Sums of squares for the gap of a 6-state chain with a matrix-product ground state

On an infinite chain with the states |0⟩, |1⟩, |2⟩, |3⟩, |4⟩, |5⟩, Ω has amplitudes ⋯A(s₁)A(s₂)⋯, where
A(0) = [[0,0,0], [0,0,0], [0,1,0]]
A(1) = [[0,0,0], [2,0,0], [0,1,0]]
A(2) = [[0,0,0], [0,1,0], [0,0,1]]
A(3) = [[0,2,0], [0,0,1], [0,0,0]]
A(4) = [[2,0,0], [0,0,0], [0,0,0]]
A(5) = [[0,0,0], [0,0,1], [0,0,0]]
In H = Σhᵢ, each h = P₁ + P₂ + P₃ + 2P₄ + P₅ + 3P₆ acts on 2 adjacent sites. The P's project on the spans of these orthogonal vectors (squared norms in brackets):
P₁: φ₁ = |00⟩ (1); φ₂ = |04⟩ (1); φ₃ = |10⟩ (1); φ₄ = |24⟩ (1); φ₅ = |34⟩ (1); φ₆ = |40⟩ (1); φ₇ = |41⟩ (1); φ₈ = |42⟩ (1); φ₉ = |45⟩ (1); φ₁₀ = |53⟩ (1); φ₁₁ = |54⟩ (1); φ₁₂ = |55⟩ (1)
P₂: φ₁₃ = |01⟩ − |11⟩ (2)
P₃: φ₁₄ = |02⟩ − |12⟩ (2); φ₁₅ = |02⟩ + |12⟩ − 2|20⟩ (6); φ₁₆ = 2|02⟩ + 2|12⟩ + 3|14⟩ + 2|20⟩ − 6|21⟩ (57)
P₄: φ₁₇ = |03⟩ − |05⟩ (2); φ₁₈ = |30⟩ − |50⟩ (2); φ₁₉ = |15⟩ − |22⟩ + |51⟩ (3); φ₂₀ = |13⟩ − |22⟩ − |30⟩ − |50⟩ − |51⟩ (5); φ₂₁ = |03⟩ + |05⟩ − 2|15⟩ − |30⟩ − |50⟩ + 2|51⟩ (12); φ₂₂ = 3|03⟩ + 3|05⟩ − 2|15⟩ − 4|22⟩ + 3|30⟩ + 3|50⟩ − 2|51⟩ (60); φ₂₃ = |03⟩ + |05⟩ − 3|13⟩ + |15⟩ − |30⟩ + 15|31⟩ − 15|44⟩ − |50⟩ − |51⟩ (465)
P₅: φ₂₄ = |23⟩ − |25⟩ (2); φ₂₅ = |23⟩ + |25⟩ − 2|52⟩ (6); φ₂₆ = 2|23⟩ + 2|25⟩ − 6|32⟩ + 3|43⟩ + 2|52⟩ (57)
P₆: φ₂₇ = |33⟩ − |35⟩ (2)
Bound the bulk gap Δ.

All bounds are rounded outwards (lower ones down, upper ones up). The percentage width comes from the printed bounds, as does the percentage after “at least”, which is rounded down.

The entries of A(s₁)A(s₂) give the 2-site states that occur in Ω:
(1,1): 4|31⟩ + 4|44⟩
(1,2): 2|32⟩ + 4|43⟩
(1,3): 2|33⟩ + 2|35⟩
(2,1): 4|14⟩ + 2|21⟩
(2,2): 4|13⟩ + |22⟩ + |30⟩ + |31⟩ + |50⟩ + |51⟩
(2,3): |23⟩ + |25⟩ + |32⟩ + |52⟩
(3,1): 2|01⟩ + 2|11⟩
(3,2): |02⟩ + |12⟩ + |20⟩ + |21⟩
(3,3): |03⟩ + |05⟩ + |13⟩ + |15⟩ + |22⟩
They span 9 of 36 dimensions. Products of length 2 span all 3×3 matrices and 3 sites have exactly 9 zero-energy states. So on any longer stretch those differ only by their end indices, and Ω is the infinite chain's only one.

The transfer map E(X) = ΣA(s)XA(s)ᵀ is [[4,4,0], [4,1,2], [0,2,1]] on X₁₁,X₂₂,X₃₃, [[0,2], [2,1]] on X₁₂,X₂₃ (likewise transposed) and 0 on X₁₃ (likewise transposed). From x²(x − 7)(x² + x − 4)(x² − x − 4)² = 0 its top eigenvalue is λ = 7, with left eigenvector L = diag(4, 3, 1) and right R = diag(4, 3, 1). The next in modulus is 2.562, so the correlation length is 0.995.

Upper bound. Superpose, with phases zˣ = e^(ikx), the states in which site x has B in place of A, where B(0) = 2e₂₂, B(1) = 4e₂₂, B(2) = 2e₂₃, B(3) = −e₁₃, B(4) = 2e₁₂, B(5) = 0 in matrix units eᵢⱼ. A term of H feels only the copies with B under it, and each φ with N ≠ 0 contributes:
φ | N = ⟨φ|BA + zAB⟩ | weight × tr(N†LNR)/‖φ‖²
φ₁ | 2ze₃₂ | 12
φ₃ | 2ze₃₂ | 12
φ₇ | 4e₁₁ | 256
φ₈ | 2e₁₂ | 48
φ₉ | 2e₁₃ | 16
φ₁₃ | −4e₂₁ | 96
φ₁₄ | −2e₂₂ | 18
φ₁₅ | (2−4z)e₂₂ + 4ze₃₃ | 98/3 − 24 cos k
φ₁₆ | (4−8z)e₂₂ + 8ze₃₃ | 784/57 − (192/19) cos k
φ₁₈ | (−1+4z)e₁₂ | 204 − 96 cos k
φ₁₉ | (2−2z)e₂₃ | 16 − 16 cos k
φ₂₀ | (1−4z)e₁₂ + (2−4z)e₂₃ | 528/5 − (288/5) cos k
φ₂₁ | (1−4z)e₁₂ − 4e₂₃ | 42 − 16 cos k
φ₂₂ | (−3+12z)e₁₂ + (−4−8z)e₂₃ | 346/5 − (112/5) cos k
φ₂₃ | (−14+56z)e₁₂ + (−4+6z)e₂₃ | 5352/31 − (2528/31) cos k
φ₂₆ | (12−30z)e₁₃ | 1392/19 − (960/19) cos k
The sum 1187.1 − 374.18 cos k, over λ²tr(LR) = 1274, is the energy per site: 0.6381 at k = 0. Copies 0,1,2,3 sites apart overlap by 122/91, −40/637, 782/4459, 0.0199, and the Fourier sum of all overlaps is the squared norm per site, 220/133. So Δ ≤ 0.386. The single mode Σₓe^(ikx)(Oₓ − ⟨O⟩)Ω with O = |1⟩⟨2| and k = 0 gives 1.06. Optimizing B on 1, 2 sites (45, 270 parameters, 0.1 s) gives Δ ≤ 0.383, 0.356 at k = 0.

Lower bounds. Let εₘ be the least nonzero level of m consecutive terms with open ends. Terms more than 1 apart commute, so their products are ≥ 0, and ‖h‖ ≤ 3. Squaring the block and adding its translates, as Knabe did, then gives Δ ≥ (mεₘ − 3)/(m − 1), which no length below makes positive. More flexibly, a semidefinite program makes Σᵢⱼhᵢhⱼ/(m − |i − j|) − γΣhᵢ/m + Y⊗1 − 1⊗Y ≥ 0 on the block, where Y acts on the excited states of m − 1 terms, within each class of strings that they connect. Over all translates Y cancels and only distant products are missing, so H² ≥ γH and Δ ≥ γ.
m | largest matrix | εₘ ≥ | unknowns in Y | γ | seconds
2 | 49 | 0.1628 | 54 | fails (≈ −0.32) | 0.1
3 | 276 | 0.2178 | 2820 | 0.299 | 16

What mattered at m = 3. Each version of that inequality is limited by a worst block state (uncertified), whose products at distance 0, 1, … add up to about the best γ, in units of its energy. With Y = 0 it has 9, 51, 40% of its energy on successive terms, whereas Y forces equal shares.
version | % of its energy in the leading parts of h | products by distance | γ
Y = 0 | P₁: 40, P₅: 39, P₄: 14, P₃: 7, the rest: <1 | 1.145, −1.404, 0.062 | none
no products beyond distance 1 | P₄: 47, P₃: 21, P₅: 21, P₁: 9, the rest: 2 | 1.484, −1.506 | none
full | P₄: 36, P₁: 28, P₃: 14, P₅: 14, the rest: 8 | 1.371, −1.165, 0.093 | 0.299
The best trial state puts 37, 12, 7, 37, 7, <1% of its energy in P₁, P₂, P₃, P₄, P₅, P₆.

So 0.299 ≤ Δ ≤ 0.356, a width of 16% of the upper bound. The level ε₃ ≤ 0.2179, with 39, 50, 11% of its energy on successive terms, lies at least 27% below Δ: the ends put it inside the bulk gap. A ring of 5 sites has gap 0.354 (uncertified).